50 spins with all-to-all anisotropic exchange: bounds from sums of squares

50 spins ½ in a fully symmetric state have ferromagnetic couplings along x and ferromagnetic ones along y, in a field (0, 0, 50). On the 51 states of S = 25, with [S_x, S_y] = iS_z,
H = −3 S_x² − S_y² − 50 S_z.
Bound the lowest eigenvalue E.

Bounds are rounded outwards (lower ones down, upper ones up). Gaps and percentages come from the printed numbers, unless stated otherwise.

A coherent state along the unit vector n has ⟨S_x²⟩ = 612.5 n_x² + 12.5, so ⟨H⟩ = −1837.5 n_x² − 612.5 n_y² − 1250 n_z − 50. At n = (√0.8844, 0, 0.34), E ≤ −2100.085. At the unrounded minimum the curvatures of ⟨H⟩/S are 98.000 and 129.99, so harmonic fluctuations would lower its −2100.0850 by (√129.99 − √98.000)²/4, to −2100.6489 (uncertified). With m the projection on the unrounded best n, the states m = 24 and 23 lie 114 and 224 above m = 25, and |⟨25|H|23⟩| ≈ 11.4. Mixing m ≥ 23 gives E ≤ −2100.6683, m ≥ 21 gives E ≤ −2100.6756 and m ≥ 17 gives E ≤ −2100.6757.

Berezin–Lieb. H is an integral over coherent-state projectors, which resolve the identity, of a function found by S_x → 26 n_x and S_x² → 26·26.5 n_x² − 13. So E is at least that function's minimum on the sphere. The function is −2067 n_x² − 689 n_y² − 1300 n_z + 52. Adding 2067 (n² − 1) and completing squares, E ≥ 52 − 2067 − 650²/2067 ≥ −2219.403.

Real squares. Adding 3 times the Casimir S_x² + S_y² + S_z² = 650 gives H + 1950 = 2 S_y² + 3 S_z² − 50 S_z. Completing each square, E ≥ −1950 − 25²/3 ≥ −2158.334. Equality would need the sharp values S_y = 0 and S_z ≈ 8.33, against ΔS_x ΔS_y ≥ |⟨S_z⟩|/2 ≈ 4.165.

Complex squares are positive too, and bring in the commutators:
A = 0.0002 S_x + 0.02 iS_y, A†A = 0.00000004 S_x² + 0.0004 S_y² − 0.000004 S_z,
B = 3.0002 S_z − 24.99, B†B = 9.00120004 S_z² − 149.949996 S_z + 624.5001.
With 3.0002 times the Casimir,
H + 1950.13 = 0.0002 S_x² + 2.0002 S_y² + 3.0002 S_z² − 50 S_z = A†A/0.0002 + B†B/3.0002 + r S_y² − 24.99²/3.0002,
where r = 2.0002 − 0.02²/0.0002 ≈ 0.00020 > 0. So E ≥ −1950.13 − 24.99²/3.0002 ≥ −2158.283.

Diagonalization gives E ≤ −2100.675785, which is about 0.591 below the best coherent state's −2100.0850. Gaps are shares of that 0.591. The ground state's unrounded moments give ⟨A†A/0.0002⟩ ≈ 29, ⟨B†B/3.0002⟩ ≈ 29 and ⟨r S_y²⟩ ≈ 0.0029. The harmonic estimate is too high by 4.5%. The best sums of squares of polynomials of degree d in the spin give these bounds, beside the (uncertified) moments of their dual solutions. Each row has its own certificate, which isn't printed, so d = 1 can beat the rounded squares above.
d | operators | E ≥ | gap | ⟨S_x²⟩ | ⟨S_y²⟩ | ⟨S_z²⟩ | ⟨S_z⟩ | time
1 | 4 | −2158.273544 | 9746% | 580.57 | 0.03 | 69.40 | 8.33 | 20 ms
2 | 9 | −2100.678385 | 0.44% | 554.08 | 14.47 | 81.46 | 8.48 | 70 ms
3 | 16 | −2100.675794 | 0.0015% | 554.07 | 14.45 | 81.48 | 8.48 | 0.2 s
exact | – | −2100.675786 | – | 554.07 | 14.45 | 81.48 | 8.48 | –

For other spins, with the linear terms multiplied by S/25, the energy, that scale and each method's gap are below. The row S = 25 uses the figures above, and the others unrounded ones.
S | E ≤ | scale | Berezin–Lieb | real squares | d = 1 | d = 2
6 | −124.226 | 0.136 | 22466% | 10154% | 10116% | 7.8%
25/2 | −529.544 | 0.291 | 20821% | 9878% | 9859% | 1.3%
25 | −2100.675 | 0.591 | 20089% | 9756% | 9746% | 0.44%
50 | −8367.939 | 1.19 | 19746% | 9704% | 9699% | 0.19%
100 | −33402.469 | 2.39 | 19572% | 9677% | 9674% | 0.086%